Raising a lower bound one operator at a time: 4 electrons in 4 orbitals of sulfine with its C–S bond stretched to 2.85 Å

Sulfine (CH₂OS, SMILES C=S=O), with its C–S bond stretched from 1.63 to 2.85 Å. It lies in the xy plane. Bond lengths in Å: S–O 1.46. We keep 4 electrons in 4 localized RHF/cc-pVDZ orbitals, and freeze the other 28. Filled in the mean field: 1 = sp(C), 2 = pz(S). Empty: 3 = pz(C), 4 = π*(S–O).

Let a_p and b_p remove an up and a down electron from orbital p, and E_pq = a_p†a_q + b_p†b_q. Then H = Σ h_pq E_pq + ½ Σ (pq|rs) (E_pq E_rs − δ_qr E_ps) is defined by these rounded integrals, with h_pq = h_qp and (pq|rs) = (qp|rs) = (rs|pq). Any others are set to zero. That can drop small repulsion integrals, apart from their mean field, which we add to h. With that and the rounding, this H is only a model of the active space. Energies are in millihartree.
h11 = −1505, h22 = −1300, h33 = −1258, h44 = −1117, h14 = 17, h23 = −11
(11|11) = 604, (11|22) = 219, (11|33) = 520, (11|44) = 241, (22|22) = 480, (22|33) = 182, (22|44) = 380, (33|33) = 606, (33|44) = 198, (44|44) = 444
(12|12) = 2, (13|13) = 60, (14|14) = 29, (23|23) = 4, (24|24) = 18, (34|34) = 3
(11|14) = −81, (11|23) = 20, (22|14) = 34, (22|23) = −24, (33|14) = −77, (33|23) = 26, (44|14) = 39, (44|23) = −15
(12|13) = 6, (12|24) = 4, (13|34) = −12, (14|23) = −7

E₀ is the lowest energy of this finite-basis H for 4 electrons with total spin 0. ⟨H⟩ is linear in the moments γ_pq = ⟨E_pq⟩ and Γ(pq|rs) = ⟨E_pq E_rs⟩ − δ_qr γ_ps, the spin-free one- and two-electron reduced density matrices (RDMs). As H is real, we can take the state to be real, with γ_pq = γ_qp and Γ(pq|rs) = Γ(rs|pq) = Γ(qp|sr). Minimizing ⟨H⟩ over all values of the moments that meet a chosen set of necessary conditions is a semidefinite program, and gives a lower bound (the variational 2-RDM method, or bootstrap).

Our operators are the excitations E_pq, the triplet excitations M_pq = √6 b_p†a_q, the singlet pairs S_pq = b_q a_p + b_p a_q, the triplet pairs T_pq = √6 a_q a_p, the hole pairs S† and T†, and c_p = √2 a_p and c†. The square roots only clear fractions. Averaging a state over all directions of its spin leaves γ and Γ unchanged, so we always do so, for trial states too. Then γ and Γ determine the averages of our operators' products. Normal ordering gives
⟨E_pq†E_rs⟩ = δ_pr γ_qs + Γ(qp|rs)
⟨M_pq†M_rs⟩ = 3δ_pr γ_qs − Γ(qp|rs) − 2Γ(qs|rp)
⟨S_pq†S_rs⟩ = Γ(pr|qs) + Γ(ps|qr)
⟨T_pq†T_rs⟩ = Γ(pr|qs) − Γ(ps|qr)
For holes, add 2δ_pq w_rs + 2δ_rs w_pq − δ_ps w_rq − δ_rq w_ps to each Γ(pq|rs), where w = δ − γ.

The N-representability conditions that we impose are:
- Sum rules, two for the number of electrons and one for the total spin: R = Σ γ_pp − 4, R_pq = Σ_r Γ(pq|rr) − 3γ_pq and V_pq = Σ_r Γ(pr|rq) are zero.
- Box bounds: 0 ≤ γ_pp ≤ 2, 0 ≤ Γ(pp|qq) ≤ 4, and any other γ is within ±1 and Γ within ±2.
- ⟨A†A⟩ ≥ 0 for each single operator A above.
- The square O†O has ⟨O†O⟩ ≥ 0 for every real combination O of the operators in a chosen basis, so that their moment matrix ⟨A†B⟩ is positive semidefinite. It has a block for each type of operator, and the constant 1 counts as type E. Complete blocks give the P (S, T), Q (S†, T†) and G (E, M) conditions.

This H is small enough to diagonalize, so we do that first. To make a trial state, we take the main kets of the exact lowest state, and optimize and round their amplitudes. This trial state, which we don't normalize, gives an upper bound. In its kets, pq creates the singlet pair a_p†b_q† + a_q†b_p†, and pp creates a_p†b_p†.
ψ = 100|11 22⟩ − 17|22 33⟩ + 7|14 23⟩ − 5|11 44⟩ + 4|11 23⟩ + 2|13 24⟩ − 2|22 44⟩ + |14 22⟩
Its energy is U ≈ −3667.156, and its correlation energy, counted from its first ket, is 13.2. The orbitals hold 1.93, 1.98, 0.07 and 0.02 electrons. By the gap we mean U minus the lower bound, and by a gain or loss a rise or fall of the lower bound. We also solve with complete blocks beforehand, and use that bound and E₀ to judge our progress and decide when to stop.

We start with the operators that come nearest to annihilating ψ, those whose ⟨A†A⟩ in ψ is under 0.5 times its average over all states with this number and spin:
Block E: all but the constant, E11, E22, E31, E32, E41 and E42
Block M: all but M31, M32, M41 and M42
Block S: all but S11, S12 and S22
Block S†: all but S33†, S34† and S44†
Block T: all but T12
Block T†: all but T34†
Block c: c3, c4
Block c†: c1†, c2†
The bound is then −4226.

At each step we look for single operators or small groups that would rule out the current minimizer, and shortlist them, mainly by cheap estimates that use ψ. We try each candidate by solving again, and keep the one that raises the bound most per operator. Those that we show or work through are picked afterwards: the winner, and a sample that favours large gains and violations. Choices are made before rounding, and ties or very near ties are broken arbitrarily. Gains, losses and computed bounds follow from the rounded gaps, so a very small gain or loss shows as zero. Moments, matrix entries, weights and other diagnostics are each rounded from unrounded values, so they can disagree in the last digits, or show as zero when small. Numbers are computed in floating point unless they are called proved. Proved bounds are rounded outwards, and the windows between them come from the printed numbers, as do percentages. By the minimizer we mean the optimal moments, taken near their analytic centre if they aren't unique.

The dual solution is a certificate: it writes ⟨H⟩ as the bound plus nonnegative terms, such as weighted squares. A term's slack is its value in ψ, so the slacks add up to the gap and show where the bound, or ψ, falls short. In a tight certificate, an operator's square can therefore have a large weight only if the operator nearly annihilates ψ. A certificate's split into squares isn't unique, so squares that we quote in different places can come from different splits.

Step 1. The gap is 559. We try 23 candidates, and show 11.
Slack in each block or other part of the certificate, leaving out any that rounds to zero: box bounds 239, single operators 293, E 9, M 3, S 2, S† 9, T 2, T† 2.
(a) The minimizer has Γ(13|13) = −2 (−0.32 in ψ; coefficient 60 in ⟨H⟩, counting every term with this moment) and Γ(14|23) = 2 (0.23 in ψ; coefficient −14 in ⟨H⟩). For A = M31, B = M13 and C = M24,
⟨A†A⟩ = 3γ11 − 2Γ(11|33) − Γ(13|31) = 2.97
⟨A†B⟩ = −3Γ(13|13) = 6, ⟨B†B⟩ = 3γ33 − 2Γ(11|33) − Γ(13|31) = 2.98
⟨A†C⟩ = −Γ(13|24) − 2Γ(14|23) = −4, ⟨B†C⟩ = −2Γ(12|43) − Γ(13|42) = 1.84, ⟨C†C⟩ = 3γ44 − 2Γ(22|44) − Γ(24|42) = 2.91
So O = A − 0.9B + 0.7C has ⟨O†O⟩ = −12, against 3.7 in ψ.
Adding M31 would constrain Γ(13|13) and Γ(14|23), whose box-bound terms have slack 101 + 25 = 126. It gains 72.
(b) The minimizer has Γ(13|13) = −2 (−0.32 in ψ; coefficient 60 in ⟨H⟩), Γ(11|11) = 0.06 (1.91 in ψ) and Γ(33|33) = 0.02. For O = S11 + S33,
⟨O†O⟩ = 2Γ(11|11) + 2Γ(33|33) + 4Γ(13|13) = 0.12 + 0.04 − 8.00 = −7.84, against 2.6 in ψ.
Adding S11 would constrain Γ(13|13) and Γ(14|14), whose box-bound terms have slack 101 + 57 = 158. It gains 175.
(c) The minimizer has Γ(14|14) = −2 (−0.04 in ψ; coefficient 29 in ⟨H⟩), Γ(11|44) = 1.96 (0.02 in ψ), γ11 = 1.00, γ44 = 1.01 and Γ(14|41) = −0.98. For O = M14 − M41,
⟨O†O⟩ = [3γ44 − 2Γ(11|44) − Γ(14|41)] + [3γ11 − 2Γ(11|44) − Γ(14|41)] + 6Γ(14|14) = 0.09 + 0.06 − 12.00 = −11.85, against 5.5 in ψ.
Adding M41 would constrain Γ(14|14) and Γ(14|23), whose box-bound terms have slack 57 + 25 = 82. It gains 58.
Gains from other candidates: E32 → 38; E41 → 85; M32 → 11; S12 → 2; S33† → 131; S44† → 94; T12 → 2; T34† → 2.
We keep S11, which takes a singlet pair from sp(C).

Step 2. The gap is 384. We try 18 candidates, and show 9.
Terms with most slack, taking at most one from each block: the square of M32 with weight 32 has 181; the square of S11 + 0.76 S33 + 0.53 S44 + 0.13 S23 + … with weight 15 has 42.
(a) The minimizer has Γ(22|23) = 1.09 (0.08 in ψ; coefficient −48 in ⟨H⟩), γ23 = 1 (0.08 in ψ; coefficient −22 in ⟨H⟩), Γ(22|22) = 0 (1.96 in ψ), γ22 = 0.99, γ33 = 1.00 and Γ(23|32) = −0.90. For O = E23 − 0.8 E22,
⟨O†O⟩ = [γ33 + Γ(23|32)] + 0.64[γ22 + Γ(22|22)] − 1.6[γ23 + Γ(22|23)] = 0.10 + 0.63 − 3.34 = −2.61, against 2.3 in ψ.
Adding E22 gains 139.
(b) The minimizer has Γ(23|23) = −2 (0.00 in ψ; coefficient 4 in ⟨H⟩) and Γ(22|33) = 1.94 (0.13 in ψ). For A = M23 and B = M32,
⟨A†A⟩ = 3γ33 − 2Γ(22|33) − Γ(23|32) = 0.02
⟨A†B⟩ = −3Γ(23|23) = 6, ⟨B†B⟩ = 3γ22 − 2Γ(22|33) − Γ(23|32) = 0
So O = A − B has ⟨O†O⟩ = −12, against 5.7 in ψ.
Adding M32 gains 11. The new minimizer satisfies this square mainly by moving Γ(23|23) from −2 to 0.00.
(c) The minimizer has Γ(14|23) = 2 (0.23 in ψ; coefficient −14 in ⟨H⟩), γ11 = 1.00 and Γ(14|41) = −0.94. For O = E23 − E41,
⟨O†O⟩ = [γ33 + Γ(23|32)] + [γ11 + Γ(14|41)] − 2Γ(14|23) = 0.10 + 0.06 − 4.00 = −3.84, against 1.5 in ψ.
Adding E41 gains 32.
Gains from other candidates: the constant → 6; M31 → 5; M42 → 38; S22 → 47; S34† → 5; S44† → 40.
We keep E22, which counts the electrons in pz(S). The sum E22 + E44 counts the electrons in pz(S) and π*(S–O) together, and that number fluctuates much less than its parts: its variance is 0.0048 in ψ, against 0.027 for E22 alone. The new certificate has E22 in the square of E33 − 0.65 E44 − 0.49 E22 − 0.25 E14 + …, with weight 106, and its cross terms with E22 supply 26 of the coefficient 68 of Γ(14|22) in ⟨H⟩.

Step 3. The gap is 245.2. We try 17 candidates, and show 10.
Slack by part: box bounds 67, E 102, M 4, S 62, S† 7, T 1, T† 2.
Terms with most slack: the square of E33 − 0.65 E44 − 0.49 E22 − 0.25 E14 + … with weight 107 has 101; the square of S11 + 0.65 S33 − 0.62 S14 + 0.37 S44 + … with weight 21 has 62; 18(2 + Γ(24|24)) has 34.
(a) The minimizer has Γ(23|23) = −2 (0.00 in ψ; coefficient 4 in ⟨H⟩), Γ(22|22) = 0.62 (1.96 in ψ), γ22 = 1.29, γ33 = 0.70 and Γ(33|33) = 0.30. For O = S22† + 0.8 S33†,
⟨O†O⟩ = [4 − 4γ22 + 2Γ(22|22)] + 0.64[4 − 4γ33 + 2Γ(33|33)] + 3.2Γ(23|23) = 0.08 + 1.15 − 6.40 = −5.17, against 2.5 in ψ.
Adding S33† gains 20.1.
(b) The minimizer has Γ(24|24) = −2 (−0.10 in ψ; coefficient 18 in ⟨H⟩), γ44 = 0.69 and Γ(44|44) = 0.26. For O = S22† + 0.8 S44†,
⟨O†O⟩ = [4 − 4γ22 + 2Γ(22|22)] + 0.64[4 − 4γ44 + 2Γ(44|44)] + 3.2Γ(24|24) = 0.08 + 1.13 − 6.40 = −5.19, against 2.2 in ψ.
Adding S44† gains 36.1.
(c) The minimizer has Γ(22|33) = 1.09 (0.13 in ψ), Γ(22|44) = 0.09 and Γ(33|44) = 0.63. For O = E22 + 0.9 E44 − 0.7 E33 − 1.2,
⟨O†O⟩ = [γ22 + Γ(22|22)] + 0.81[γ44 + Γ(44|44)] + 0.49[γ33 + Γ(33|33)] + 1.44 + 1.8Γ(22|44) − 1.4Γ(22|33) − 2.4γ22 − 1.26Γ(33|44) − 2.16γ44 + 1.68γ33 = 4.61 (diagonal) − 5.57 (cross terms) = −0.96, against 0.63 in ψ.
Adding the constant gains 172.2.
Gains from other candidates: E11 → 172.2; E32 → 42.0; M32 → 7.9; M42 → 34.6; S12 → 8.6; S22 → 40.9; S34† → 3.4.
We keep the constant.

Step 4. The gap is 73.0. We try 16 candidates.
Terms with most slack: 18(2 + Γ(24|24)) has 34; 14(2 − Γ(14|23)) has 25; 4.0(2 + Γ(23|23)) has 8.
The off-diagonal moments that lower the minimizer's energy most, relative to ψ, are Γ(24|24) = −2 (−0.10 in ψ; coefficient 18 in ⟨H⟩), Γ(14|23) = 2 (0.23 in ψ; coefficient −14 in ⟨H⟩), Γ(23|23) = −2 (0.00 in ψ; coefficient 4 in ⟨H⟩) and Γ(14|14) = −0.21 (−0.04 in ψ; coefficient 29 in ⟨H⟩).
As a check, we then solve for each operator not yet in block E, with these gains: E11 → 0.0; E31 → 0.9; E32 → 31.0; E41 → 24.6; E42 → 32.0.
And for each not yet in block M: M31 → 9.8; M32 → 7.6; M41 → 1.2; M42 → 39.0.
And for each not yet in block S: S12 → 0.0; S22 → 42.7.
And for each not yet in block S†: S33† → 8.9; S34† → 0.0; S44† → 33.1.
The same check in blocks T and T† gives only gains that round to zero.
The best of these is also the best of our candidates. We keep S22, which takes a singlet pair from pz(S). To see why S44 and S22 go together, note that S44|11 44⟩ = S22|11 22⟩. These kets have amplitudes −5 and 100 in ψ, so they cancel in S44 + 0.05 S22. Its square averages to 0.0018 in ψ, against 0.011 for S44 alone. The new certificate has S22 in the square of S44 + 0.22 S33 + 0.14 S11 + 0.07 S22 + …, with weight 65, and its cross terms with S22 supply all of the coefficient 18 of Γ(24|24) in ⟨H⟩.

Step 5. The gap is 30.3. We try 14 candidates, and show 8.
Slack by part: box bounds 24.8, E 1.8, M 1.1, S 2.4, S† 0.2.
Terms with most slack: 14(2 − Γ(14|23)) has 25.
(a) The minimizer has Γ(14|23) = 2 (0.23 in ψ; coefficient −14 in ⟨H⟩), γ11 = 1.94, γ44 = 0.03, Γ(11|33) = 0.02, Γ(13|24) = 0, Γ(13|31) = −0.02, Γ(22|44) = 0.02 and Γ(24|42) = −0.02. For O = M24 + 0.5 M31,
⟨O†O⟩ = [3γ44 − 2Γ(22|44) − Γ(24|42)] + 0.25[3γ11 − 2Γ(11|33) − Γ(13|31)] − [Γ(13|24) + 2Γ(14|23)] = 0.07 + 1.45 − 4.00 = −2.48, against 1.1 in ψ.
Adding M31 would constrain Γ(14|23), whose box-bound term has slack 24.8. It gains 9.6.
(b) The minimizer has γ33 = 0.07, Γ(14|41) = −0.01 and Γ(23|32) = −0.05. For O = E23 − 0.6 E41,
⟨O†O⟩ = [γ33 + Γ(23|32)] + 0.36[γ11 + Γ(14|41)] − 1.2Γ(14|23) = 0.02 + 0.69 − 2.40 = −1.69, against 0.46 in ψ.
Adding E41 would constrain Γ(14|23), whose box-bound term has slack 24.8. It gains 24.1.
Gains from other candidates: E32 → 23.7; M42 → 6.3; S12 → 0.1; S33† → 1.1; T12 → 0.0; T34† → 0.0.
We keep E41, which moves an electron from sp(C) to π*(S–O).

If a square averages to −v at the minimizer, forcing it up to zero should raise the bound by about kv²/2, where k is its stiffness. A new operator often gains more than that, since it allows other squares too. One extra solve gives the stiffness of every square: 1/k = gᵀ(∇²Φ)⁻¹g, where g is the gradient of that average with respect to the independent moments, and Φ = −μ Σ log det is the interior-point solver's barrier, summed over the blocks and scalar inequalities, at the central path's point with μ = gap/200. These estimates can be a poor guide, so we leave them out at steps where box bounds account for much of the gap, and out of a step's table, or its set of worked examples, if that has an estimate far above the gap.

Step 6. The gap is 6.22. We try 14 candidates, and show 8.
Slack by part: E 3.6, M 0.6, S 1.8, S† 0.2.
(a) The minimizer has Γ(14|23) = 0.53 (0.23 in ψ; coefficient −14 in ⟨H⟩) and Γ(11|22) = 3.71 (3.83 in ψ). For A = S12† and B = S34†,
⟨A†A⟩ = 2 − γ11 − γ22 + Γ(11|22) + Γ(12|21) = 0.08
⟨A†B⟩ = Γ(13|24) + Γ(14|23) = 0.53, ⟨B†B⟩ = 2 − γ33 − γ44 + Γ(33|44) + Γ(34|43) = 1.86
So O = A − 0.3B has ⟨O†O⟩ = −0.071, against 0.086 in ψ.
Adding S34† would give the enlarged matrix the lowest eigenvalue −0.074, whose eigenvector's square has stiffness 0.067, which suggests a gain of less than 0.01. It gains 0.24.
(b) The minimizer has Γ(14|23) = 0.53 (0.23 in ψ; coefficient −14 in ⟨H⟩), γ22 = 1.91, γ44 = 0.063, Γ(14|41) = 0.034 and Γ(23|32) = 0.03. For O = E14 − 0.3 E32,
⟨O†O⟩ = [γ44 + Γ(14|41)] + 0.09[γ22 + Γ(23|32)] − 0.6Γ(14|23) = 0.097 + 0.175 − 0.318 = −0.046, against 0.066 in ψ.
Adding E32 would give eigenvalue −0.080 and stiffness 340, so we expect 1.1. It gains 1.20.
Gains from other candidates: E31 → 0.55; M31 → 0.61; M31 and M42 → 0.62; S33† → 0.52; S44† → 0.38; T12 → 0.04.
We keep E32, which moves an electron from pz(S) to pz(C). Note that E14|14 23⟩ = 2 E32|11 22⟩ and E14|13 24⟩ = −E32|11 22⟩. In ψ, |14 23⟩, |13 24⟩ and |11 22⟩ have amplitudes 7, 2 and 100, so they cancel in E14 − 0.12 E32. Its square averages to 0.0016 in ψ, against 0.029 for E14 alone. The new certificate has E32 in the square of E14 − 0.19 E32 + 0.1 E23 + 0.09 E33 + …, with weight 26, and its cross terms with E32 supply −10 of the coefficient −14 of Γ(14|23) in ⟨H⟩.

Step 7. The gap is 5.02. We try 12 candidates, and show 7.
Terms with most slack: the square of E22 + 0.78 E44 + 0.4 E14 − 2.03 + … with weight 316 has 2.0; the square of S44 + 0.65 S33 + 0.2 S11 + 0.12 S14 + … with weight 48 has 1.5.
(a) The minimizer has Γ(12|13) = −0.03 (0.01 in ψ; coefficient 12 in ⟨H⟩) and Γ(11|11) = 1.86 (1.91 in ψ). For A = S11†, B = S23† and C = S33†,
⟨A†A⟩ = 4 − 4γ11 + 2Γ(11|11) = 0.09
⟨A†B⟩ = 2Γ(12|13) = −0.05, ⟨B†B⟩ = 2 − γ22 − γ33 + Γ(22|33) + Γ(23|32) = 0.08
⟨A†C⟩ = 2Γ(13|13) = −0.69, ⟨B†C⟩ = −2γ23 + 2Γ(23|33) = −0.37, ⟨C†C⟩ = 4 − 4γ33 + 2Γ(33|33) = 3.74
So O = A + 0.7B + 0.2C has ⟨O†O⟩ = −0.17, against 0.016 in ψ.
Adding S33† would give eigenvalue −0.13 and stiffness 92, so we expect 0.78. It gains 1.07.
(b) The minimizer has Γ(11|23) = 0.34 (0.15 in ψ; coefficient 40 in ⟨H⟩) and Γ(12|34) = 0.026 (0.003 in ψ; coefficient 0 in ⟨H⟩). For A = T13, B = T24 and C = T12,
⟨A†A⟩ = Γ(11|33) − Γ(13|31) = 0.106
⟨A†B⟩ = Γ(12|34) − Γ(14|32) = 0.048, ⟨B†B⟩ = Γ(22|44) − Γ(24|42) = 0.087
⟨A†C⟩ = Γ(11|23) − Γ(12|31) = 0.52, ⟨B†C⟩ = Γ(12|24) − Γ(14|22) = −0.30, ⟨C†C⟩ = Γ(11|22) − Γ(12|21) = 5.61
So O = A − 0.9B − 0.14C has ⟨O†O⟩ = −0.021, against 0.081 in ψ.
Adding T12 would give eigenvalue −0.015 and stiffness 5.5, so we expect less than 0.01. It gains 0.03.
(c) The minimizer has Γ(13|31) = −0.049 (−0.016 in ψ; coefficient 60 in ⟨H⟩), γ11 = 1.91, γ33 = 0.099 and Γ(13|13) = −0.344. For O = E13 + 0.2 E31,
⟨O†O⟩ = [γ33 + Γ(13|31)] + 0.04[γ11 + Γ(13|31)] + 0.4Γ(13|13) = 0.0500 + 0.0744 − 0.1376 = −0.0132, against 0.0038 in ψ.
Adding E31 would give eigenvalue −0.056 and stiffness 20, so we expect 0.03. It gains 1.05.
Gains from other candidates: E42 → 0.13; M31 → 0.61; M32 → 0.01; T34† → 0.03.
We keep S33†, which puts a singlet pair into pz(C). Note that S11†|22 33⟩ = S33†|11 22⟩. These kets have amplitudes −17 and 100 in ψ, so they cancel in S11† + 0.17 S33†. Its square averages to 0.0019 in ψ, against 0.11 for S11† alone. The new certificate has S33† in the square of S11† − 0.24 S14† + 0.23 S23† + 0.19 S33† + …, with weight 21, and its cross terms with S33† supply 15 of the coefficient 60 of Γ(13|13) in ⟨H⟩.

Step 8. The gap is 3.95. We try 12 candidates, and show 9.
Slack by part: E 1.81, M 0.65, S 1.28, S† 0.19, T 0.01, T† 0.01.
(a) The minimizer has Γ(11|23) = 0.35 (0.15 in ψ; coefficient 40 in ⟨H⟩) and Γ(12|34) = 0.026 (0.003 in ψ; coefficient 0 in ⟨H⟩). For A = T13, B = T24 and C = T12,
⟨A†A⟩ = Γ(11|33) − Γ(13|31) = 0.1218
⟨A†B⟩ = Γ(12|34) − Γ(14|32) = 0.0490, ⟨B†B⟩ = Γ(22|44) − Γ(24|42) = 0.0985
⟨A†C⟩ = Γ(11|23) − Γ(12|31) = 0.530, ⟨B†C⟩ = Γ(12|24) − Γ(14|22) = −0.314, ⟨C†C⟩ = Γ(11|22) − Γ(12|21) = 5.58
So O = A − 0.9B − 0.15C has ⟨O†O⟩ = −0.0048, against 0.092 in ψ.
Adding T12 would give eigenvalue −0.012 and stiffness 1.4, so we expect less than 0.01. It gains 0.01.
(b) The minimizer has Γ(22|22) = 1.87 (1.96 in ψ) and Γ(11|11) = 1.86 (1.91 in ψ). For A = S11†, B = S22†, C = S33† and D = S44†,
⟨A†A⟩ = 4 − 4γ11 + 2Γ(11|11) = 0.111
⟨A†B⟩ = 2Γ(12|12) = 0.004, ⟨B†B⟩ = 4 − 4γ22 + 2Γ(22|22) = 0.015
⟨A†C⟩ = 2Γ(13|13) = −0.61, ⟨B†C⟩ = 2Γ(23|23) = −0.09, ⟨C†C⟩ = 4 − 4γ33 + 2Γ(33|33) = 3.68
⟨A†D⟩ = 2Γ(14|14) = −0.33, ⟨B†D⟩ = 2Γ(24|24) = −0.31, ⟨C†D⟩ = 2Γ(34|34) = 0.06, ⟨D†D⟩ = 4 − 4γ44 + 2Γ(44|44) = 3.81
So O = A + 0.9B + 0.2C + 0.2D has ⟨O†O⟩ = −0.085, against 0.079 in ψ.
Adding S44† would give eigenvalue −0.056 and stiffness 450, so we expect 0.71. It gains 0.91.
Gains from other candidates: E42 → 0.05; M31 → 0.27; M31 and M42 → 0.31; M42 → 0.02; S12 → 0.10; S34† → 0.11; T34† → 0.01.
We keep S44†, which puts a singlet pair into π*(S–O). The new certificate has S44† in the square of S11† + 0.76 S22† + 0.18 S33† + 0.13 S44† + …, with weight 20, and its cross terms with S44† supply 10 of the coefficient 29 of Γ(14|14) in ⟨H⟩.

Step 9. The gap is 3.04. We try 11 candidates, and show 8.
Terms with most slack: the square of E14 + 0.82 E44 + 0.78 E22 − 1.63 + … with weight 59 has 0.7; the square of S11† + 0.42 S22† + 0.18 S33† + 0.1 S23† + … with weight 30 has 0.5.
(a) The minimizer has Γ(11|22) = 3.76 (3.83 in ψ) and Γ(14|23) = 0.37 (0.23 in ψ; coefficient −14 in ⟨H⟩). For A = S12† and B = S34†,
⟨A†A⟩ = 2 − γ11 − γ22 + Γ(11|22) + Γ(12|21) = 0.054
⟨A†B⟩ = Γ(13|24) + Γ(14|23) = 0.372, ⟨B†B⟩ = 2 − γ33 − γ44 + Γ(33|44) + Γ(34|43) = 1.90
So O = A − 0.2B has ⟨O†O⟩ = −0.019, against 0.024 in ψ.
Adding S34† would give eigenvalue −0.028 and stiffness 0.074, so we expect less than 0.01. It gains 0.13.
(b) The minimizer has Γ(14|23) = 0.372 (0.23 in ψ; coefficient −14 in ⟨H⟩), Γ(13|24) = 0 (−0.06 in ψ; coefficient 0 in ⟨H⟩), Γ(11|22) = 3.76, Γ(12|21) = −1.86, Γ(33|44) = 0.068 and Γ(34|43) = −0.014. For O = S34 − 0.2 S12,
⟨O†O⟩ = [Γ(33|44) + Γ(34|43)] + 0.04[Γ(11|22) + Γ(12|21)] − 0.4[Γ(13|24) + Γ(14|23)] = 0.0540 + 0.0760 − 0.1488 = −0.0188, against 0.024 in ψ.
Adding S12 would give eigenvalue −0.028 and stiffness 0.074, so we expect less than 0.01. It gains 0.18.
(c) The minimizer has Γ(14|23) = 0.37 (0.23 in ψ; coefficient −14 in ⟨H⟩) and Γ(12|43) = 0.015 (0.038 in ψ; coefficient 0 in ⟨H⟩). For A = M24, B = M13, C = M43 and D = M31,
⟨A†A⟩ = 3γ44 − 2Γ(22|44) − Γ(24|42) = 0.123
⟨A†B⟩ = −2Γ(12|43) − Γ(13|42) = −0.036, ⟨B†B⟩ = 3γ33 − 2Γ(11|33) − Γ(13|31) = 0.23
⟨A†C⟩ = −3Γ(24|34) = 0.050, ⟨B†C⟩ = −Γ(13|34) − 2Γ(14|33) = −0.04, ⟨C†C⟩ = 3γ33 − 2Γ(33|44) − Γ(34|43) = 0.17
⟨A†D⟩ = −Γ(13|24) − 2Γ(14|23) = −0.74, ⟨B†D⟩ = −3Γ(13|13) = 0.90, ⟨C†D⟩ = −3Γ(13|43) = 0.04, ⟨D†D⟩ = 3γ11 − 2Γ(11|33) − Γ(13|31) = 5.66
So O = A − 0.7B − 0.4C + 0.2D has ⟨O†O⟩ = −0.077, against 0.069 in ψ.
Adding M31 would give eigenvalue −0.084 and stiffness 0.12, so we expect less than 0.01. It gains 0.21.
Gains from other candidates: E31 and E42 → 0.01; M31 and M42 → 0.28; M42 → 0.01; T12 → 0.01; T34† → 0.01.
We keep M31, which moves an electron from sp(C) to pz(C) and flips its spin.

Step 10. The gap is 2.831. We try 10 candidates, and show 7.
Slack by part: E 0.98, M 0.83, S 0.49, S† 0.49, T 0.02, T† 0.02.
(a) The minimizer has Γ(11|23) = 0.29 (0.15 in ψ; coefficient 40 in ⟨H⟩) and Γ(13|31) = −0.039 (−0.016 in ψ; coefficient 60 in ⟨H⟩). For A = S13, B = S34 and C = S12,
⟨A†A⟩ = Γ(11|33) + Γ(13|31) = 0.0059
⟨A†B⟩ = Γ(13|34) + Γ(14|33) = 0.016, ⟨B†B⟩ = Γ(33|44) + Γ(34|43) = 0.05
⟨A†C⟩ = Γ(11|23) + Γ(12|31) = 0.136, ⟨B†C⟩ = Γ(13|24) + Γ(14|23) = 0.00, ⟨C†C⟩ = Γ(11|22) + Γ(12|21) = 1.90
So O = A − 0.3B − 0.1C has ⟨O†O⟩ = −0.0074, against 0.016 in ψ.
Adding S12 would give eigenvalue −0.010 and stiffness 890, so we expect 0.045. It gains 0.259.
(b) The minimizer has Γ(13|24) = −0.35 (−0.06 in ψ; coefficient 0 in ⟨H⟩), γ11 = 1.91, γ44 = 0.051, Γ(13|31) = −0.04 and Γ(24|42) = −0.036. For O = E24 + 0.2 E31,
⟨O†O⟩ = [γ44 + Γ(24|42)] + 0.04[γ11 + Γ(13|31)] + 0.4Γ(13|24) = 0.015 + 0.075 − 0.140 = −0.050, against 0.060 in ψ.
Adding E31 would give eigenvalue −0.088 and stiffness 14, so we expect 0.054. It gains 0.239.
(c) The minimizer has Γ(13|24) = −0.35 (−0.06 in ψ; coefficient 0 in ⟨H⟩) and Γ(14|22) = 0.15 (0.05 in ψ; coefficient 68 in ⟨H⟩). For A = T12†, B = T24† and C = T34†,
⟨A†A⟩ = 6 − 3γ11 − 3γ22 + Γ(11|22) − Γ(12|21) = 0.073
⟨A†B⟩ = 3γ14 + Γ(12|24) − Γ(14|22) = 0.017, ⟨B†B⟩ = 6 − 3γ22 − 3γ44 + Γ(22|44) − Γ(24|42) = 0.08
⟨A†C⟩ = Γ(13|24) − Γ(14|23) = −0.70, ⟨B†C⟩ = −3γ23 + Γ(23|44) − Γ(24|43) = −0.45, ⟨C†C⟩ = 6 − 3γ33 − 3γ44 + Γ(33|44) − Γ(34|43) = 5.64
So O = A + 0.5B + 0.2C has ⟨O†O⟩ = −0.034, against 0.10 in ψ.
Adding T34† would give eigenvalue −0.056 and stiffness 38, so we expect 0.060. It gains 0.258.
Gains from other candidates: M32 → 0.000; M32 and M41 → 0.043; M41 → 0.034; T12 → 0.258.
We keep S12, which takes a singlet pair from sp(C) and pz(S). Note that S13|11 23⟩ = S12|11 22⟩. These kets have amplitudes 4 and 100 in ψ, so they cancel in S13 − 0.04 S12. Its square averages to 0.0017 in ψ, against 0.0048 for S13 alone. The new certificate has S12 in the square of S13 − 0.2 S34 + 0.07 S24 − 0.05 S12, with weight 55.

Step 11. The gap is 2.572. We try 7 candidates.
As a check, we then solve for each operator not yet in block E, with these gains: E11 → 0.000; E31 → 0.114; E42 → 0.002.
And for each not yet in block M: M32 → 0.000; M41 → 0.000; M42 → 0.058.
And for each not yet in block S†: S34† → 0.012.
And for each not yet in block T: T12 → 0.095.
And for each not yet in block T†: T34† → 0.095.
The best of these is also the best of our candidates. We keep E31, which moves an electron from sp(C) to pz(C).

With 11 operators added, the bound is −3669.614 and the gap is 2.458. We stop here, because little is left to gain in this way.

To judge what completing one block would gain, we can add up kv²/2 over the negative eigenvectors that it would have at the last minimizer:
block | lowest eigenvalue | Σ kv²/2 | gain
E | −0.0038 | 0.024 | 0.044
M | −0.049 | 0.31 | 0.294
S† | −0.00014 | <0.001 | 0.001
T | −0.0030 | 0.005 | 0.006
T† | −0.0030 | 0.005 | 0.006
Completing every block, which gives all of P, Q and G, would leave a gap of 1.999. Adding the T1 and T2 conditions as well, ⟨O†O + OO†⟩ ≥ 0 for every cubic O, would leave 0.218.

To see which of the first 10 choices still matter, we take each out of the final basis in turn:
operators | gain when added | loss if removed now
S11 | 175 | 1.82
E22 | 139 | 303
1 | 172.2 | 144.8
S22 | 42.7 | 0.55
E41 | 24.1 | 0.98
E32 | 1.20 | 0.91
S33† | 1.07 | 0.86
S44† | 0.91 | 0.90
M31 | 0.21 | 0.231
S12 | 0.259 | 0.134

Call an orbital full if it holds over 1.5 electrons in ψ, empty if under 0.5, and otherwise half-full. This is what the bound loses when a whole class of operators is taken out of the basis, leaving aside the constant and any linear operators:
block | takes electrons from | puts them into | operators | loss
E | full | full | 3 | 303
E | empty | full | 4 | 101.0
E | full | empty | 3 | 13.42
E | empty | empty | 4 | 333
M | full | full | 4 | 0.107
M | empty | full | 4 | 0.195
M | full | empty | 1 | 0.231
M | empty | empty | 4 | 0.231
S | full, full | – | 3 | 1.88
S | empty, full | – | 4 | 0.65
S | empty, empty | – | 3 | 1.86
S† | – | full, full | 3 | 0.96
S† | – | empty, full | 4 | 0.194
S† | – | empty, empty | 2 | 0.96
T | empty, full | – | 4 | 0.000
T | empty, empty | – | 1 | 0.000
T† | – | full, full | 1 | 0.000
T† | – | empty, full | 4 | 0.000

Every eigenstate is also stationary, with ⟨[H, E_pq]⟩ = 0, which is linear in the same moments.
This is what the most violated of these conditions would have gained at step 2, where the gap was 384 and our choice gained 139:
condition | value at the minimizer | gain
⟨[H, E14]⟩ = 0 | 90 | 1
⟨[H, E23]⟩ = 0 | −10 | 0
Imposing them for all p and q gains 2 at that step, 0.001 with the final basis, and 0.000 with complete blocks.

For a proof in whole numbers, we take the conditions that we chose, and leave out operators or split blocks wherever that loses little. We then search for whole numbers near their sum-of-squares certificate for 20⟨H⟩, by lattice reduction and simulated annealing, having found nothing good enough for 10⟨H⟩. Each Gram matrix Z below is given by its lower triangle. It is positive semidefinite, since in Gaussian elimination no pivot is negative, and a zero pivot has only zeros beside it, and so Σ Z_AB ⟨A†B⟩ ≥ 0.

1: 16414
E22: −8162 4059
E44: −7779 3868 3693
E14: −3851 1908 1841 1112
E23: 1582 −788 −750 −361 162
E32: 183 −90 −89 −74 16 7
E41: −322 160 153 84 −32 −5 7
Pivots: 16414, 0.38, 6.3, 55, 1.7, 0.20, 0.02

E21: 236
E34: −226 227
E24: 144 −145 100
E12: 28 −30 16 6
E31: 30 −30 19 4 4
Pivots: 236, 11, 7.4, 0.31, 0.03

M34: 136
M24: −84 61
M43: 82 −52 52
M13: 46 −30 29 17
M31: −23 15 −14 −8 4
Pivots: 136, 9.1, 2.4, 0.72, 0.03

M22: 99
M33: 99 99
Pivots: 99, 0

S33: 930
S44: 130 527
S14: −55 103 32
S11: 164 55 −3 31
S23: 0 −79 −19 −5 15
S22: 15 39 7 5 −6 3
Pivots: 930, 509, 4.7, 0.04, 1.6, 0.03

S13: 1042
S24: 226 495
S34: −161 −33 108
S12: −55 −21 −4 5
Pivots: 1042, 446, 83, 0.04

S11†: 737
S22†: −9 697
S33†: 124 −3 21
S14†: −102 25 −17 17
S23†: 63 −44 11 −11 11
S44†: 48 51 8 −5 1 7
Pivots: 737, 697, 0.13, 1.7, 1.3, 0.02

S13†: 308
S12†: 51 13
Pivots: 308, 4.6

Sum rules: −12610 R + 4821 R11 − 2734 R14 − 459 R22 + 808 R23 + 4271 R33 − 50 R44 − 317 V11 − 86 V14 + 97 V22 + 188 V23 + 184 V33 − 271 V44
Subtract the averages of all these from 20⟨H⟩. For example, these coefficients of 20⟨H⟩ split as follows:
γ23: −440 = 1954 (E) + 30 (S†) − 2424 (sum rules)
Γ(11|14): −3240 = −12 (S) − 408 (S†) − 2820 (sum rules)
Γ(11|23): 800 = −110 (S) + 102 (S†) + 808 (sum rules)
Γ(12|21): 40 = 242 (E) + 5 (S) + 13 (S†) − 220 (sum rules)
Γ(13|13): 1200 = 48 (M) + 656 (S) + 496 (S†)
Γ(14|22): 1360 = 4136 (E) − 42 (S) − 2734 (sum rules)
Γ(14|23): −280 = −212 (E) − 60 (M) − 8 (S)
Γ(22|23): −960 = −1756 (E) − 24 (S) − 176 (S†) + 996 (sum rules)
Γ(24|24): 360 = 156 (S) + 204 (S†)
The remainder is −73400 + 7Γ(33|44), which by the box bounds is at least −73400.
So E₀ ≥ −73400/20. The computed bound was −3669.614, so this shorter proof gives up 0.386.

With the trial state, we have proved −3670.000 ≤ E₀ ≤ −3667.155, a window of 2.845, or 22% of ψ's correlation energy. Our earlier diagonalization gave E₀ ≈ −3667.374, so the lower bound is off by 2.626 and the upper by 0.219.